Ground state of 29 particles with the Yukawa repulsion exp(−r)/r in a 2D harmonic trap

29 identical classical particles move in 2 dimensions, each with the energy U = ρ²/2 at distance ρ from the centre. Each of the 406 pairs adds v = exp(−r)/r, with r the straight-line distance. Enclose the lowest energy E₀ over all configurations.

Bounds are rounded outwards (lower ones down, upper ones up). Gaps come from the printed bounds.

The tangent in r² at r = 2.19 gives v ≥ 0.13261 − 0.016996r² (rounded outwards). As Σ_pairs r² ≤ 29 Σρ², each particle is left with U − 0.492884ρ² ≥ 0, and E₀ ≥ 53.8. A regular 29-gon at ρ = 2.07 has the distances 0.448, 0.89, 1.322, 1.738, 2.134, 2.505, 2.847, 3.155, 3.427, 3.658, 3.846, 3.989, 4.085, 4.134. Unrounded, they give v = 1.428, 0.4614, 0.2017, 0.1011, 0.05543, 0.03259, 0.02038, 0.01351, 0.009483, 0.007051, 0.005555, 0.004642, 0.004116, 0.003875, with U = 2.14245, so E₀ ≤ 130.3.

The best of 600 numerical descents (one mirror line), with its particles grouped by ρ, and with distances and energies from the unrounded positions:
particles | ρ | azimuths φ (°) | nearest r | ΣU | Σv within
5 | 0.63 to 0.69 | 45 116 188 260 332 | 0.772 | 1.0824 | 4.1280
10 | 1.39 to 1.55 | 9 45 81 116 152 188 224 260 296 333 | 0.85 to 0.92 | 10.5913 | 6.2590
14 | 2.29 to 2.41 | 0 25 52 77 102 130 156 181 207 233 258 284 309 335 | 0.9 to 1.01 | 38.0940 | 6.1398
Pairs between rows add 10.1620 (1 with 2), 3.4598 (1 with 3), 12.8751 (2 with 3). The total, verified and rounded up, gives E₀ ≤ 92.792.

Let K(x, x′) = Σ_m K_m(ρ, ρ′) cos m(φ − φ′). If each K_m is a positive semidefinite form in a few functions of ρ, then Σ_ij K, with i = j included, is a sum of squares. Subtracting it and sharing the one-body terms among the pairs gives E₀ ≥ 406 min [v − 2K(x, x′) + W(x) + W(x′)] with W = [U − K(x, x)]/28. With functions adapted to the trial configuration above, a semidefinite program picks K at sampled positions, and the minimum is then bounded rigorously on small cells, and far out by the growth of U. Its dual, the relaxed optimum, is a pair distribution that no configuration need have. The table gives its (uncertified) particle count and mean ρ in zones cut midway between the rows above. Gaps are relative to 29a|v′(a)| = 25.0, with a = 0.896 the median nearest distance.
functions for m = 0, 1, … | relaxed optimum | lower bound | gap | seconds
4 2 2 1 1 | 5.99 at 0.7, 16.31 at 1.64, 6.7 at 2.33 | 78.3 | 58% | 5.8
5 3 3 2 2 2 1 1 | 7.55 at 0.8, 3.42 at 1.33, 18.03 at 2.13 | 86.94 | 23% | 6.4
7 5 4 4 3 3 3 2 2 1 1 1 | 4.09 at 0.62, 10.42 at 1.36, 14.49 at 2.28 | 91.59 | 4.8% | 8.5
9 7 6 6 6 5 5 4 4 3 3 3 2 2 1 1 1 1 | 5.64 at 0.69, 9.58 at 1.49, 13.78 at 2.33 | 92.600 | 0.77% | 17
11 9 9 8 8 8 7 7 6 6 5 5 4 4 4 3 3 3 2 2 2 1 1 1 | 4.86 at 0.65, 10.16 at 1.45, 13.98 at 2.33 | 92.680 | 0.45% | 64

A harmonic costs nothing on a thin ring where its own sum vanishes. On the trial's largest row, the unrounded angles give Σ_ij cos m(φ − φ′) = 0.01, 0.004, 0.004, 0.05, 0.04, 0.003, 0.003, 0.01, 0.15, 0.28, 0.03, 0.14, 0.99, 190.82 for m = 1 to 14. Of the best kernel's gap of 0.112 (with shares from unrounded values), 21% is the trial's Σ_ij K, led by m = 0 (10%) and m = 10 (4%). Passing from sampled positions to whole cells loses 54%, and the rest is pairs above the minimum.

The number n of particles with ρ < 1.0625 is 5 in the trial and 4.88 in the best kernel's relaxed optimum. Adding up the table's zones by their means would give 4.86, but the cut runs through a zone. Once n is fixed, pairs with two, one or no particles there can have separate minima. For n = 5 a new kernel gives 10 × 0.228365 + 120 × 0.228277 + 276 × 0.228282 ≥ 92.682. One more kernel is made for n = 0 to 4 together and one for n = 6 to 29 together (171 s in all), and each n takes the best bound from any kernel, the earlier ones included:
n | E, at least
0 to 1 | 92.799
2 | 92.769
3 | 92.734
4 | 92.696
5 | 92.682
6 | 92.687
7 | 92.704
8 | 92.722
9 | 92.741
10 | 92.761
11 | 92.781
12 to 29 | 92.801
Bounds above 92.792 rule out all but n = 2 to 11 for a ground state. In all, 92.682 ≤ E₀ ≤ 92.792, a gap of 0.44% against the tangent's 156%.